E⊗e Jahn–Teller model with spin–orbit splitting: lowest level of a sector

A doublet (σz = ±1, σ₊ = σ₋† = |↑⟩⟨↓|) couples to the two circular components a and b of an untruncated vibration. In units of a's quantum,
H = a†a + b†b + 1.5σz + 0.4(aσ₊ + a†σ₋) + 0.4(b†σ₊ + bσ₋).
Enclose the lowest energy E among the states that H connects to |0,0,↑⟩ (no quanta in a, none in b).

Bounds are rounded outwards (lower ones down, upper ones up). Gaps, misses and percentage errors come from the printed numbers.

bσ₋ annihilates |0,0,↑⟩, and a†σ₋ and b†σ₊ alternately generate |0,0,↑⟩, |1,0,↓⟩, |1,1,↑⟩, |2,1,↓⟩, |2,2,↑⟩, …. In this chain d(n) = ⟨n|H|n⟩ and β(n) = ⟨n−1|H|n⟩², counting sites from 0.
|j,j,↑⟩: d(2j) = j + j + 1.5 = 2j + 1.5, β(2j) = 0.16j.
|j+1,j,↓⟩: d(2j+1) = (j+1) + j − 1.5 = 2j − 0.5, β(2j+1) = 0.16(j+1).
Thus d = 1.5, −0.5, 3.5, 1.5, 5.5, 3.5, 7.5, 5.5, … and β = 0, 0.16, 0.16, 0.32, 0.32, 0.48, 0.48, 0.64, ….

For any weight q > 0, a link can lower the energy by at most qψ(n)² + (β/q)ψ(n−1)², by a completed square. So H ≥ diag R, with R(n) = d(n) − q(n) − β(n+1)/q(n+1) and q(0) = 0. The weights q(2j) = 2j and q(2j+1) = 0.08(j+1) give
R(2j) = 2j + 1.5 − 2j − 2 = −0.5,
R(2j+1) = 2j − 0.5 − 0.08(j+1) − 0.08 = 1.92j − 0.66.
So R = −0.5, −0.66, −0.5, 1.26, −0.5, … and E ≥ R(1) = −0.66.

Now keep sites 0 to 3 exact. For the tail, q(2j) = 1.6j and q(2j+1) = j+1 give
R(2j) = 2j + 1.5 − 1.6j − 0.16 = 0.4j + 1.34,
R(2j+1) = 2j − 0.5 − (j+1) − 0.1 = j − 1.6.
Beyond site 3, R(n) ≥ R(5) = 0.4 ≥ x = −0.6162, so there the pivots of H − x, eliminated inwards by p(n) = d(n) − x − β(n+1)/p(n+1), are at least q(n). From q(4) = 3.2, rounding down:
p(3): 2.1162 − 0.32/3.2 → 2.0162
p(2): 4.1162 − 0.32/2.0162 → 3.9574
p(1): 0.1162 − 0.16/3.9574 → 0.0757
p(0): 2.1162 − 0.16/0.0757 → 0.0025
All are positive, so E ≥ −0.6162. The state ψ = (19, −100, 10, −3) has Σψ² = 10470 and Σdψ² = 541.5 − 5000 + 350 + 13.5 = −4095, and the links subtract 2(1900√0.16 + 1000√0.16 + 30√0.32) ≥ 2353.9, so ⟨H⟩ ≤ (−4095 − 2353.9)/10470 ≤ −0.6159.

The coupling lowers the level by S = d(1) − E ≈ 0.116. Each row is a separate certificate, whose pivots keep more digits than the worked ones.
last site kept | lower (pivots) | upper (chain cut there) | gap/S | time
1 | −0.674 | −0.577 | 0.84 | 3 ms
2 | −0.6161 | −0.6145 | 0.014 | 3 ms
3 | −0.616045 | −0.615971 | 6.4e-4 | 4 ms
4 | −0.6160095 | −0.6160084 | 9.5e-6 | 4 ms
5 | −0.616009218 | −0.616009198 | 1.7e-7 | 3 ms

The bound −0.66 misses by 38% of S, of which 19% is ⟨R⟩ − R(1) and 81% the dropped squares. Uncertified, ⟨a†a⟩ ≈ 0.967, ⟨b†b⟩ ≈ 0.0105 and ⟨σz⟩ ≈ −0.912.

Second-order perturbation theory about site 1 gives −0.5 − 0.16/2 − 0.16/4 ≈ −0.6200, which is too low by 3.4% of S.

With the couplings scaled by λ, new round weights, and the miss and S taken from each row's upper bound:
λ | bound from the least R | E | its miss/S
0.25 | −0.51000 | [−0.50749, −0.50748] | 34%
0.5 | −0.5400 | [−0.5298, −0.5297] | 35%
1.5 | −0.8400 | [−0.7519, −0.7518] | 35%
2 | −1.070 | [−0.930, −0.929] | 33%
3 | −1.720 | [−1.389, −1.388] | 37%